A one-dimensional cluster A₂B₂C with contact forces

The real line holds two bosons A of mass 2, two bosons B of mass 4 and one particle C of mass 1. H = Σpᵢ²/2mᵢ + Σgᵢⱼδ(xᵢ − xⱼ) over ten pairs (ħ = 1), where g(AA) = −1, g(AB) = −2, g(AC) = −3, g(BB) = −1 and g(BC) = −1. Is A₂B₂C stable, and where is the bottom E of its spectrum?

Decimal bounds, including those on the margin of stability, are rounded outwards (lower ones down, upper ones up). Percentages come from the printed bounds.

A pair of reduced mass μ has the cusp exp(−κ|x|), with κ = −μg: κ(AA) = 1 × 1 = 1, κ(AB) = 2 × 4/3 = 8/3, κ(AC) = 3 × 2/3 = 2, κ(BB) = 1 × 2 = 2 and κ(BC) = 1 × 4/5 = 4/5. So A₂ is bound at −½ × 1 × 1 = −1/2, AB is bound at −½ × 8/3 × 2 = −8/3, AC is bound at −½ × 2 × 3 = −3, B₂ is bound at −½ × 2 × 1 = −1 and BC is bound at −½ × 4/5 × 1 = −2/5.

Hall–Post: the internal kinetic energy is the sum of the pairs' relative ones with weights (mᵢ + mⱼ)/13, and each weight divides that pair's energy. That gives E ≥ −(1/2)/(4/13) − 4 × (8/3)/(6/13) − 2 × 3/(3/13) − 1/(8/13) − 2 × (2/5)/(5/13) = −48997/900 ≥ −54.4412.

Barta: E is at least the least Hψ/ψ of any positive ψ. The product ψ of the ten cusps cancels every δ, and decays in each gap at the rate a = Σκ of the pairs spanning it. With vᵢ = −∂ᵢ ln ψ/mᵢ, the 16 orderings up to reflection have
ordering | a | v | Hψ/ψ = −Σ½mv² | probability, rounded to sum to 1
AABBC | 25/3, 44/3, 182/15, 28/5 | −25/6, −19/6, 19/30, 49/30, 28/5 | −7381/150 | 0.0595
AABCB | 25/3, 44/3, 182/15, 122/15 | −25/6, −19/6, 19/30, 4, 61/30 | −2223/50 | 0.0410
AACBB | 25/3, 44/3, 184/15, 122/15 | −25/6, −19/6, 12/5, 31/30, 61/30 | −6101/150 | 0.0405
ABABC | 25/3, 167/15, 182/15, 28/5 | −25/6, −7/10, −1/2, 49/30, 28/5 | −5941/150 | 0.0784
ABACB | 25/3, 167/15, 182/15, 122/15 | −25/6, −7/10, −1/2, 4, 61/30 | −1743/50 | 0.0540
ABBAC | 25/3, 167/15, 149/15, 28/5 | −25/6, −7/10, 3/10, 13/6, 28/5 | −17503/450 | 0.0958
ABBCA | 25/3, 167/15, 149/15, 25/3 | −25/6, −7/10, 3/10, 8/5, 25/6 | −16723/450 | 0.0644
ABCAB | 25/3, 167/15, 167/15, 122/15 | −25/6, −7/10, 0, 3/2, 61/30 | −1443/50 | 0.0588
ABCBA | 25/3, 167/15, 167/15, 25/3 | −25/6, −7/10, 0, 7/10, 25/6 | −16507/450 | 0.0287
ACABB | 25/3, 149/15, 184/15, 122/15 | −25/6, −8/5, −7/6, 31/30, 61/30 | −4561/150 | 0.0599
ACBAB | 25/3, 149/15, 167/15, 122/15 | −25/6, −8/5, −3/10, 3/2, 61/30 | −1467/50 | 0.0660
BAABC | 122/15, 167/15, 182/15, 28/5 | −61/30, −3/2, −1/2, 49/30, 28/5 | −14303/450 | 0.0804
BAACB | 122/15, 167/15, 182/15, 122/15 | −61/30, −3/2, −1/2, 4, 61/30 | −12167/450 | 0.0553
BABAC | 122/15, 167/15, 149/15, 28/5 | −61/30, −3/2, 3/10, 13/6, 28/5 | −4661/150 | 0.0981
BACAB | 122/15, 167/15, 167/15, 122/15 | −61/30, −3/2, 0, 3/2, 61/30 | −9467/450 | 0.0301
BBAAC | 122/15, 184/15, 149/15, 28/5 | −61/30, −31/30, 7/6, 13/6, 28/5 | −1607/50 | 0.0891
The least value, in AABBC, proves E ≥ −7381/150 ≥ −49.2067. The probabilities go as 1/Πa, halved for ABCBA and BACAB with no separate mirror image, and averaging with their unrounded values gives E ≤ −34.6083.

The v need not be a gradient. Squaring ∂ᵢ + mᵢvᵢ proves E ≥ −max Σ½mv² whenever the separation speeds of two neighbours, before and after their exchange, add up to at least −2g: 2 for AA, 4 for AB, 6 for AC, 2 for BB and 2 for BC. The optimum rounds to this, with v reversed and negated in mirror images.
ordering | v | Σ½mv²
AABBC | −3.62, −2.62, 0.49, 1.49, 4.54 | 35.195
AABCB | −3.73, −2.73, 0.39, 3.12, 2.07 | 35.107
AACBB | −3.92, −2.92, 1.72, 0.99, 1.99 | 35.2524
ABABC | −3.8, −1.04, −0.15, 1.75, 5 | 35.2507
ABACB | −3.93, −1.13, −0.25, 3.57, 2.32 | 35.19845
ABBAC | −3.73, −0.81, 0.19, 2.29, 5.4 | 35.1214
ABBCA | −3.87, −0.76, 0.24, 1.36, 4.25 | 35.2346
ABCAB | −4.14, −1.13, −0.54, 1.64, 2.52 | 35.2296
ABCBA | −4, −0.88, 0, 0.88, 4 | 35.0976
ACABB | −4.49, −2.27, −0.91, 1.13, 2.13 | 35.19225
ACBAB | −4.4, −1.88, −0.47, 1.49, 2.38 | 35.1179
BAABC | −2.48, −1.24, −0.24, 1.89, 5.32 | 35.1914
BAACB | −2.58, −1.38, −0.38, 3.9, 2.47 | 35.1684
BABAC | −2.37, −1.29, 0.43, 2.3, 5.78 | 35.2619
BACAB | −2.71, −1.72, 0, 1.72, 2.71 | 35.2932
BBAAC | −2.09, −1.09, 1.19, 2.19, 5.97 | 35.14505
In ABBAC, for instance, AB has 2.92 + 1.08 = 4 with BABAC, BB has 2 × 1 = 2, BA has 2.1 + 1.9 = 4 with ABABC and AC has 3.11 + 2.89 = 6 with ABBCA. Hence E ≥ −35.2932.

For an upper bound, let the rate in a gap depend freely on the two groups that it separates: a = 8.1 for A–AB₂C, 9 for B–A₂BC, 5.4 for C–A₂B₂, 13.9 for A₂–B₂C, 11.7 for AB–ABC, 10.1 for AC–AB₂, 12.5 for B₂–A₂C and 12.3 for BC–A₂B.
ordering | probability, rounded to sum to 1 | v | Σ½mv² | contacts Σga
AABBC | 0.0718 | −4.05, −2.9, 0.4, 1.725, 5.4 | 45.66 | −8.1 − 27.8 − 12.3 − 5.4 = −53.6
AABCB | 0.0431 | −4.05, −2.9, 0.4, 3.3, 2.25 | 40.70 | −8.1 − 27.8 − 12.3 − 9 = −57.2
AACBB | 0.0424 | −4.05, −2.9, 1.4, 0.875, 2.25 | 37.45 | −8.1 − 41.7 − 12.5 − 9 = −71.3
ABABC | 0.0854 | −4.05, −0.9, −0.3, 1.725, 5.4 | 38.64 | −16.2 − 23.4 − 24.6 − 5.4 = −69.6
ABACB | 0.0512 | −4.05, −0.9, −0.3, 3.3, 2.25 | 33.68 | −16.2 − 23.4 − 36.9 − 9 = −85.5
ABBAC | 0.1040 | −4.05, −0.9, 0.4, 2.35, 5.4 | 38.45 | −16.2 − 11.7 − 20.2 − 16.2 = −64.3
ABBCA | 0.0693 | −4.05, −0.9, 0.4, 2, 4.05 | 36.75 | −16.2 − 11.7 − 10.1 − 24.3 = −62.3
ABCAB | 0.0538 | −4.05, −0.9, 0, 1.35, 2.25 | 29.97 | −16.2 − 11.7 − 35.1 − 18 = −81
ABCBA | 0.0299 | −4.05, −0.9, 0, 0.9, 4.05 | 36.05 | −16.2 − 11.7 − 11.7 − 16.2 = −55.8
ACABB | 0.0584 | −4.05, −2, −1.2, 0.875, 2.25 | 31.50 | −24.3 − 30.3 − 25 − 9 = −88.6
ACBAB | 0.0624 | −4.05, −2, −0.4, 1.35, 2.25 | 30.67 | −24.3 − 10.1 − 23.4 − 18 = −75.8
BAABC | 0.0768 | −2.25, −1.35, −0.3, 1.725, 5.4 | 32.57 | −18 − 11.7 − 24.6 − 5.4 = −59.7
BAACB | 0.0461 | −2.25, −1.35, −0.3, 3.3, 2.25 | 27.61 | −18 − 11.7 − 36.9 − 9 = −75.6
BABAC | 0.0936 | −2.25, −1.35, 0.4, 2.35, 5.4 | 32.37 | −18 − 23.4 − 20.2 − 16.2 = −77.8
BACAB | 0.0242 | −2.25, −1.35, 0, 1.35, 2.25 | 23.90 | −18 − 35.1 − 35.1 − 18 = −106.2
BBAAC | 0.0876 | −2.25, −0.875, 1.2, 2.35, 5.4 | 33.20 | −9 − 25 − 10.1 − 16.2 = −60.3
The unrounded entries give E ≤ −34.8738, and sums of 3, 8 and 24 such functions, with identical particles told apart and then symmetrized, give −34.9077, −34.9749 and −35.0049 (3.7 s).

Against E ≤ −35.0049, relative gaps are 56% for Hall–Post, 41% for Barta and 0.53% for the unrounded v, whose bound is −35.1897 (40 ms). Uncertified, the optimum's multipliers (and the trial state) give probability 0.112 (0.107) to ABBAC, 0.088 (0.091) to BABAC and 0.093 (0.089) to ABABC, the trial state's three likeliest orderings, while ⟨δ⟩ is 3.60 (3.60) for AA, 4.46 (4.42) for AB, 3.41 (3.36) for AC, 4.43 (4.53) for BB and 3.11 (3.10) for BC.

The same bound on the fragments gives thresholds of at least −19.3859 for C + A₂B₂, at least −18.9358 for B + A₂BC, at least −15.7500 for A + AB₂C, at least −11.4326 for AC + AB₂, at least −10.2266 for AB + ABC, at least −9.4162 for B₂ + A₂C, at least −7.6438 for BC + A₂B and at least −2.8385 for A₂ + B₂C. So A₂B₂C is stable, by at least 15.6190, or about 45% of |E|.